Quantum free energy of a sextic oscillator at T = 1/4

With ħ and Boltzmann's constant 1, H = p²/2 + V on the whole line, and V = (1/4)x⁶ + x². Bound F = −T ln Z, where Z = tr e^(−H/T).

Bounds are rounded outwards (lower ones down, upper ones up), and the gaps between them come from the printed numbers, unless stated otherwise.

Take a Gaussian state centred at 0 with variances 3/11 in x and 11/12 in p. By Wick, ⟨x⁶⟩ ≈ 0.30428 and ⟨x²⟩ ≈ 0.27273, so ⟨H⟩ ≈ 0.45833 + 0.07607 + 0.27273 ≈ 0.80713. The variances' product is (n + ½)² = 1/4, and that Bose occupation n gives the entropy S = (n + 1)ln(n + 1) − n ln n = 0. Any state has ⟨H⟩ − TS ≥ F (Gibbs–Bogoliubov), so F ≤ 0.8072.

Oscillator states |n⟩ of frequency 11/6 have ⟨H⟩ ≈ 0.10143n³ + 0.15214n² + 1.6650n + 0.80713, whose lowest values are 0.807, 2.726, 5.557, 9.910, 16.393. By Peierls's inequality their Boltzmann factors sum to at most Z, so all those with n ≤ 39 together give F ≤ 0.8071.

From below, V = (13/12)x² − 1/54 + P with P = ((1/4)x² + 1/6)(x² − 1/3)² ≥ 0. Dropping P lowers every level, and leaves a harmonic well with floor −1/54 and ω² = 13/6. The floor plus T ln(2 sinh(ω/2T)), about −0.01852 + 0.73529, gives F ≥ 0.7167.

Golden–Thompson, tr e^(A+B) ≤ tr e^A e^B, puts F above its classical value: Z ≤ √(T/2π) ∫e^(−V/T). The first factor is 0.1995, and interval arithmetic puts the integral at most 0.8679, so F ≥ 0.4384. Keeping ω²x²/2 with the kinetic energy, for ω = 5/3, Mehler's kernel gives Z ≤ √(ω/(2π sinh(ω/T))) ∫exp((κx² − V)/T) with κ = ω²/2 − Tω tanh(ω/2T) ≈ 0.9733. The first factor is 0.02598, and with κ unrounded the integral is at most 1.7944, so F ≥ 0.7664.

Jensen's inequality for paths about their centroid (Feynman–Hibbs) smears V with variance 1/(12T) = 1/3 into (1/4)x⁶ + (5/4)x⁴ + (9/4)x² + 17/36. The same formula then bounds Z from below, with an integral of at least 0.08587, so F ≤ 1.0168. Binding paths to their centroid with frequency ω = 11/6 (Feynman–Kleinert) cuts the variance to v = (T/ω²)(u coth u − 1) ≈ 0.1987, where u = ω/2T, and adds T ln(sinh u/u) − ω²v/2 ≈ 0.0845. The potential is then about 0.25x⁶ + 0.7451x⁴ + 1.444x² + 0.3126. Unrounded, it gives an integral of at least 0.1996, so F ≤ 0.8059.

Another split, picked for its gap in a larger basis, is V = (7/3)x² − 32/27 + P with P = ((1/4)x² + 2/3)(x² − 4/3)². Now keep P, and let Π project on the harmonic well's lowest states. The levels of ΠHΠ bound F from above. Replacing P by the smaller PΠ(ΠPΠ)⁻¹ΠP (Bazley–Fox) bounds it from below, and changes only finitely many harmonic levels, so the rest sum exactly. Gaps are relative to the estimated mean energy above V's minimum, Δ ≈ 0.798.
states | F ≥ | F ≤ | gap/Δ | time
2 | 0.794 | 0.818 | 3.0% | <0.01 s
4 | 0.7945 | 0.8043 | 1.2% | <0.01 s
6 | 0.79683 | 0.79743 | 0.075% | <0.01 s
8 | 0.79695 | 0.79738 | 0.054% | <0.01 s
12 | 0.797007 | 0.797021 | 0.0018% | <0.01 s
16 | 0.7970095 | 0.7970113 | 0.00023% | <0.01 s
24 | 0.7970103 | 0.7970104 | 1.3×10⁻⁵% | <0.01 s
With 8 states the first levels lie in [0.7971, 0.7976], [2.604, 2.607], [4.84, 4.88], [7.50, 7.57], [10.30, 10.70]. With the first split, 12 states would leave an unrounded gap of 0.020% of Δ.

These are the bounds on F over a range of temperatures, with each simple method's parameters chosen anew.
T | harmonic: F ≥ | classical: F ≥ | Mehler: F ≥ | 24 states | Gaussian: F ≤ | Peierls: F ≤ | Hibbs: F ≤ | Kleinert: F ≤
1 | 0.467 | 0.469 | 0.600 | [0.629, 0.630] | 0.661 | 0.653 | 0.640 | 0.634
1/2 | 0.690 | 0.547 | 0.758 | [0.783, 0.784] | 0.796 | 0.797 | 0.824 | 0.791
1/4 | 0.716 | 0.438 | 0.766 | [0.797, 0.798] | 0.808 | 0.808 | 1.017 | 0.806
1/8 | 0.717 | 0.304 | 0.754 | [0.797, 0.798] | 0.808 | 0.807 | 2.194 | 0.807
1/16 | 0.717 | 0.195 | 0.747 | [0.797, 0.798] | 0.808 | 0.807 | 10.513 | 0.807